Weighted clusters for the spin-1/2 XXZ model on the PtS net, Δ = 0.5

Spins 1/2 sit on the infinite PtS net (square-planar and tetrahedral sites). Its 3D cell has four sites (A1, A2, B1, B2), and B1(0,1,0) is B1 shifted by (0,1,0) cells. Each cell's eight bonds are equivalent, with J = 1: A1–B1, A1–B1(0,1,0), A1–B2, A1–B2(0,1,0), A2–B1, A2–B1(1,0,0), A2–B2(0,0,−1), A2–B2(1,0,−1).
H = Σ J (SˣᵢSˣⱼ + SʸᵢSʸⱼ + Δ SᶻᵢSᶻⱼ) counts each bond once, with Δ = 0.5 and ħ = 1. Bound the ground-state energy per site, e.

Bounds are rounded outwards (lower ones down, upper ones up). Unless stated otherwise, gaps and percentages come from the printed numbers.

Let t be the mean of ⟨SˣSˣ + SʸSʸ⟩ over the bonds and z that of ⟨SᶻSᶻ⟩ over the bonds. Then e = 2t + z. One bond splits by its total Sᶻ, with levels −0.625, 0.375, 0.125. Term by term, e ≥ −2 × 0.625 = −1.2500.

Any state bounds e from above. These repeat a unit along the given cell vectors, perhaps with commuting or disjoint gates on top, so that interval arithmetic can evaluate them on the infinite lattice.
optimized unit | repeated by | e ≤
four unentangled spins | (1,0,0) (0,1,0) (0,0,1) | −0.5 + 10⁻⁶
four spins with 8 commuting gates exp(−iθSᶻSᶻ), one a bond, in local axes | (1,0,0) (0,1,0) (0,0,1) | −0.5840
one 16-site cluster | (1,1,0) (1,−1,1) (1,−1,−1) | −0.5585
one 16-site cluster joined by four 4-site gates | (1,1,0) (1,−1,1) (1,−1,−1) | −0.5912

For Anderson's cluster bound, spread one cell's total couplings, 8 for t and 4 for z, over the matching terms in a cluster, to make an operator W. Averaged over its symmetry copies, ⟨W⟩ = 4e in the ground state, so e ≥ λ/4 for its lowest eigenvalue λ. The weights can be tuned, and other terms added with weights that cancel over equivalent places, since neither changes that average. These are six of 50 clusters tried with tuned weights, each the best trade-off of bound and simplicity in its size range, except IV, picked as a weaker contrast:
I, A1 with its four neighbours: A1, B1, B2, B1(0,1,0), B2(0,1,0)
II, a bond with five of its six neighbours: A1, B1, B2, A1(0,−1,0), B1(0,1,0), A2, A2(−1,0,0)
III, a bond with its six neighbours and one further site: A1, B1, B2, A1(0,−1,0), B1(0,1,0), B2(0,1,0), A2, A2(−1,0,0), B1(0,−1,0)
IV, B1 with its four neighbours and four further sites: B1, A1, A2, A1(0,−1,0), A2(−1,0,0), B1(1,0,0), B1(−1,0,0), B1(0,1,0), B1(0,−1,0)
V, a square with its eight neighbours: A1, B1, A1(0,−1,0), B2, A2, A2(−1,0,0), A2(0,0,1), A2(−1,0,1), B1(0,1,0), B1(0,−1,0), B2(0,1,0), B2(0,−1,0)
VI, a square with its eight neighbours and two further sites: A1, B1, A1(0,−1,0), B2, B1(0,1,0), B1(0,−1,0), B2(0,1,0), B2(0,−1,0), A1(0,1,0), A1(0,−2,0), A2, A2(−1,0,0), A2(0,0,1), A2(−1,0,1)

The table has certified lower bounds on e, with the number of free weights in brackets. The gap is from a row's best bound to the best trial state's energy, relative to that energy's magnitude, 0.5912.
cluster | sites | bonds | equal weights | tuned weights | added pair terms | added four-site terms | gap | seconds
I | 5 | 4 | −0.6781 | none free | none free | none free | 15% | <0.1
II | 7 | 7 | −0.7062 | −0.6625 (10) | −0.6608 (14) | −0.6603 (57) | 12% | 0.5
III | 9 | 9 | −0.6757 | −0.6457 (14) | −0.6357 (34) | not run | 7.5% | 0.8
IV | 9 | 8 | −0.7829 | −0.6626 (2) | none free | none free | 12% | 0.7
V | 12 | 12 | −0.6620 | −0.6325 (4) | −0.6278 (8) | not run | 6.2% | 2
VI | 14 | 16 | −0.6881 | −0.6289 (6) | −0.6219 (14) | not run | 5.2% | 6
On VI, tuned weights close 61% of the gap from −0.6881 and added pair terms 7.2%. The 7 sites of II beat the 9 of IV by 0.0023.

Number the sites of V from 1 to 12. Each row's terms share its weight evenly.
for | terms | equal weight | mean in a ground state of that W | tuned weight
t | 1–2, 1–4, 2–3, 3–4 | 8/3 | −0.209 | 5.2
t | 1–9, 1–11, 3–10, 3–12 | 8/3 | −0.329 | 1.4
t | 2–5, 2–6, 4–7, 4–8 | 8/3 | −0.329 | 1.4
z | 1–2, 1–4, 2–3, 3–4 | 4/3 | −0.042 | 0.3
z | 1–9, 1–11, 3–10, 3–12 | 4/3 | −0.105 | 1.9
z | 2–5, 2–6, 4–7, 4–8 | 4/3 | −0.105 | 1.8
Equal weights let t be −0.329 on 2–5 but −0.209 on the equivalent 1–2. Tuning gives these two terms the weights 0.35 and 1.3, and both means become −0.281 in a mixture of the tuned W's lowest states. For total Sᶻ = 0, 1, 2, 3, 4, W's lowest levels are −2.5300, −2.5077, −2.4380, −2.2969, −1.9893, and no other sector goes below the least of them. With these rounded weights, interval Cholesky factorization proves W ≥ −2.5300, so e ≥ −0.6325.

That optimum still tells apart operators that the lattice makes equivalent. Added terms equalize the sets (a), (b) and (c) in turn, each the best of up to four tried, using three of the four further free weights.
set | added terms | mean just before its turn | weight
(a) | SˣSˣ + SʸSʸ on 2–4 | 0.220 | −0.5
(a) | SˣSˣ + SʸSʸ on 9–11, 10–12 | 0.235 | 0.5
(b) | Sᶻ₂Sᶻ₄ | −0.003 | −0.51
(b) | Sᶻ₉Sᶻ₁₁, Sᶻ₁₀Sᶻ₁₂ | 0.024 | 0.51
(c) | Sᶻ₁Sᶻ₃ | 0.004 | −0.33
(c) | Sᶻ₅Sᶻ₆, Sᶻ₇Sᶻ₈ | 0.022 | 0.33
The six earlier weights are now 5.67, 1.91, 0.42, −0.91, 1.62, 3.29. With this rounding, W ≥ −2.5147, so e ≥ −0.6287, a gain of 0.0038. With unrounded weights, the three steps bring 20.4%, 57.2% and 22.4% of the gain. The table's −0.6278 comes from a separate certificate, with all eight free weights tuned to seven decimals.

The best lower bound is the table's entry for VI with added pair terms, whose certificate isn't printed. So −0.6219 ≤ e ≤ −0.5912, which is 0.0912 to 0.1219 below the unentangled state's −0.5. Quantum Monte Carlo on 1024 sites at temperature 1/40 gives an uncertified −0.5937 ± 0.0001, 92% of the way from the lower bound to the upper.
uncertified mean | optimum of cluster VI | best trial state | difference × coefficient in e
t | −0.2788 | −0.2676 | 0.0224
z | −0.0644 | −0.0560 | 0.0084
The last column adds up to 0.0308, which differs from cluster VI's gap of 0.0307 owing to rounding.

Retuning cluster V, without added terms, at other values of Δ gives these bounds, beside its uncertified means:
Δ | e ≥ | t | z
−0.1 | −0.5628 | −0.29 | −0.05
0.1 | −0.5831 | −0.29 | −0.05
0.3 | −0.6062 | −0.28 | −0.06
0.7 | −0.6633 | −0.27 | −0.08
0.9 | −0.7011 | −0.26 | −0.11
1.3 | −0.8106 | −0.19 | −0.17
Used as a trial state at another Δ, the original ground state has energy e + (2z)(Δ − 0.5), which can't be below that row's bound. Since e ≤ −0.5912, Δ = 1.3 gives z ≥ (−0.8106 + 0.5912)/1.6 ≥ −0.138 and Δ = −0.1 gives z ≤ (−0.5628 + 0.5912)/(−1.2) ≤ −0.023.